Free energy of the hard-core lattice gas on the star (3.12.12) lattice with two types of bond

The infinite star (3.12.12) lattice has sites A to F in each cell (x,y). With a bare letter meaning cell 0, the bonds of type 1 are the translates of A–B, A–C, B–C, D–E, D–F and E–F; those of type 2 are the translates of A–F(0,−1), B–E(−1,0) and C–D. Each site holds n = 0 or 1 particles. The Boltzmann weight has a factor (1 − nᵢnⱼ) for each bond of type 1, (1/5)^(nᵢnⱼ) for each bond of type 2 and (3/2)^nᵢ for each site. Z sums these weights on a box of N sites with free boundaries. Bound p = lim (ln Z)/N, which is −βf per site.

Bounds are rounded outwards (lower ones down, upper ones up). Gaps and percentages come from the printed numbers.

Give the states 0, 1 independent probabilities (1, 0) on A, B, D and E; (2/5, 3/5) on C and F, which breaks no exclusion. By Gibbs–Bogoliubov, p is at least any state's entropy plus its mean log weight, here 0.22434 + (1/5) ln(3/2), so p ≥ 0.3054.

Order the sites by y, then x, then letter, and write the weight as a product of one factor W per site, which depends on that site and on a few earlier ones, its shield. Summing over the last site turns its W into a number R(shield), and so on backwards, so each site multiplies Z by between min R and max R. Moving a positive factor from some sites in one W to their translates in another leaves p unchanged, and can make R more even. Each site is numbered 0, and its shield 1, 2, … is the first k of its list, but always includes those before the semicolon, with which it interacts.
A: F(0,−1); E(−1,0), F(1,−1), F(−1,0), F(2,−1), F(−2,0)
B: A, E(−1,0); F(1,−1), F(−1,0), F(2,−1), F(−2,0)
C: B, A; F(1,−1), F(−1,0), F(2,−1), F(−2,0)
D: C; F(1,−1), F(−1,0), F(2,−1), F(−2,0), F(3,−1)
E: D; F(1,−1), F(2,−1), F(−1,0), F(3,−1), F(−2,0)
F: E, D; F(−1,0), F(2,−1), F(−2,0), F(1,−1)
States that break an exclusion within the shield cannot occur, and are left out.

With nothing moved, only the sites that interact with site 0 matter.
A: W = (1/5)^(n₀n₁) · (3/2)^n₀, so R(0) = 1 + 3/2 = 5/2, R(1) = 1 + 3/10 = 13/10.
B: W = (1 − n₀n₁) · (1/5)^(n₀n₂) · (3/2)^n₀, so R(00) = 1 + 3/2 = 5/2, R(01) = 1 + 3/10 = 13/10, R(10) = R(11) = 1.
C: With the exclusion already obeyed on 1–2, W = (1 − n₀n₁)(1 − n₀n₂) · (3/2)^n₀, so R(00) = 1 + 3/2 = 5/2, R(01) = R(10) = 1.
D: W = (1/5)^(n₀n₁) · (3/2)^n₀, so R(0) = 1 + 3/2 = 5/2, R(1) = 1 + 3/10 = 13/10.
E: W = (1 − n₀n₁) · (3/2)^n₀, so R(0) = 1 + 3/2 = 5/2, R(1) = 1.
F: With the exclusion already obeyed on 1–2, W = (1 − n₀n₁)(1 − n₀n₂) · (3/2)^n₀, so R(00) = 1 + 3/2 = 5/2, R(01) = R(10) = 1.
Hence 13/10 × 1 × 1 × 13/10 × 1 × 1 ≤ e^(6p) ≤ 5/2 × 5/2 × 5/2 × 5/2 × 5/2 × 5/2, and 0.087 ≤ p ≤ 0.917.

At k = 1, move factors from 1 of A to 0 of F; 1 of B to 0 of A; 2 of B to 0 of E; 2 of C to 0 of A; 1 of C to 0 of B; 1 of D to 0 of C; 1 of E to 0 of D; 2 of F to 0 of D and 1 of F to 0 of E.
A: W = (1/5)^(n₀n₁) · (3/2)^n₀ · (15/11)^n₁ · (23/32)^n₀ · (8/17)^n₀, so R(0) = 1 + 0.507 = 1.507, R(1) = 1.364 + 0.138 = 1.502.
B: W = (1 − n₀n₁) · (1/5)^(n₀n₂) · (3/2)^n₀ · (32/23)^n₁ · (11/9)^n₂ · (8/17)^n₀, so R(00) = 1 + 12/17 = 29/17, R(01) = 11/9 + 44/255 = 1067/765, R(10) = 32/23, R(11) = 352/207.
C: With the exclusion already obeyed on 1–2, W = (1 − n₀n₁)(1 − n₀n₂) · (3/2)^n₀ · (17/8)^(n₁ + n₂) · (3/4)^n₀, and R = 1 + 9/8 = 17/8 always.
D: W = (1/5)^(n₀n₁) · (3/2)^n₀ · (4/3)^n₁ · (12/19)^n₀ · (10/21)^n₀, so R(0) = 1 + 60/133 = 193/133, R(1) = 4/3 + 16/133 = 580/399.
E: W = (1 − n₀n₁) · (3/2)^n₀ · (9/11)^n₀ · (19/12)^n₁ · (10/21)^n₀, so R(0) = 1 + 45/77 = 122/77, R(1) = 19/12.
F: With the exclusion already obeyed on 1–2, W = (1 − n₀n₁)(1 − n₀n₂) · (3/2)^n₀ · (11/15)^n₀ · (21/10)^(n₁ + n₂), and R = 1 + 11/10 = 21/10 always.
Hence, rounding outwards, 1.502 × 32/23 × 17/8 × 193/133 × 19/12 × 21/10 ≤ e^(6p) ≤ 1.508 × 29/17 × 17/8 × 580/399 × 122/77 × 21/10, and 0.510 ≤ p ≤ 0.546.

At k = 2, move factors from 1 of A to 0 of F; 1 of B to 0 of A; 2 of B to 0 of E; 2 of C to 0 of A; 1 of C to 0 of B; 1 of D to 0 of C; 1 of E to 0 of D; 2 of F to 0 of D; 1 of F to 0 of E and 1,2 of B to 0,2 of A.
A: W = (1/5)^(n₀n₁) · (3/2)^(n₀ + n₀n₂) · (17/13)^n₁ · (7/12)^n₀ · (9/19)^n₀, so R(00) = 1 + 0.414 = 1.414, R(01) = 1 + 0.622 = 1.622, R(10) = 1.308 + 0.108 = 1.416, R(11) = 1.3077 + 0.1626 ≈ 1.470.
B: W = (1 − n₀n₁) · (1/5)^(n₀n₂) · (3/2)^(n₀ − n₁n₂ + n₂) · (12/7)^n₁ · (9/19)^n₀, so R(00) = 1 + 27/38 = 65/38, R(01) = 3/2 + 81/380 = 651/380, R(10) = R(11) = 12/7.
C: With the exclusion already obeyed on 1–2, W = (1 − n₀n₁)(1 − n₀n₂) · (3/2)^n₀ · (19/9)^(n₁ + n₂) · (20/27)^n₀, and R = 1 + 10/9 = 19/9 always.
D: W = (1/5)^(n₀n₁) · (3/2)^n₀ · (27/20)^n₁ · (13/19)^n₀ · (7/15)^n₀, so R(00) = R(01) = 1 + 0.479 = 1.479, R(10) = R(11) = 1.350 + 0.129 = 1.479.
E: W = (1 − n₀n₁) · (19/13)^n₁ · (7/15)^n₀, so R(00) = R(01) = 1 + 7/15 = 22/15, R(10) = R(11) = 19/13.
F: With the exclusion already obeyed on 1–2, W = (1 − n₀n₁)(1 − n₀n₂) · (3/2)^n₀ · (13/17)^n₀ · (15/7)^(n₁ + n₂), so R(00) = 1 + 39/34 = 73/34, R(01) = R(10) = 15/7.
Hence, rounding outwards, 1.414 × 65/38 × 19/9 × 1.478 × 19/13 × 15/7 ≤ e^(6p) ≤ 1.622 × 12/7 × 19/9 × 1.480 × 22/15 × 73/34, and 0.527 ≤ p ≤ 0.552.

Next, arbitrary moved factors are optimized for each side separately, the lower one by a local search. The upper bound is then the Markov entropy decomposition, which replaces the entropy per site by that of a site given its shield. Gaps are relative to Δ ≈ 0.533, the midpoint of the best bounds.
k | shield states | p ≥ | p ≤ | gap/Δ | time
1 | 16 | 0.528 | 0.546 | 3.4% | 0.2 s
2 | 22 | 0.53238 | 0.53273 | 0.066% | 0.3 s
3 | 44 | 0.532626 | 0.532647 | 0.0039% | 0.3 s
4 | 80 | 0.5326339 | 0.5326363 | 0.00045% | 0.3 s
5 | 160 | 0.53263550 | 0.53263574 | 4.5×10⁻⁵% | 0.4 s
6 | 320 | 0.532635618 | 0.532635635 | 3.2×10⁻⁶% | 0.6 s

The Bethe approximation, 0.5543, lies 4.1% of Δ above the best upper bound. At k = 6, the upper bound is 0.917 with nothing moved, 0.5452 with one-site factors, 0.53264505 with pairs, 0.532635644 with triples, no better with four-site factors and 0.532635635 with all.

The local distribution that attains the k = 6 upper bound has, uncertified, ⟨nᵢnⱼ⟩ = 0.022 on type 2 and ⟨nᵢ⟩ = 0.257, against 0 and 0.200 in the product state. With the weight (3/2)^(nᵢ) changed to w^(nᵢ), the bounds on p are these.
w | product state ≥ | k = 6 ≥ | k = 6 ≤
8/7 | 0.253 | 0.46485245 | 0.46485247
5/4 | 0.270 | 0.48671871 | 0.48671873
4/3 | 0.282 | 0.50275818 | 0.50275820
3/2 | 0.305 | 0.53263561 | 0.53263564
5/3 | 0.326 | 0.55999661 | 0.55999664
2 | 0.366 | 0.60866998 | 0.60867002
3 | 0.462 | 0.72224471 | 0.72224482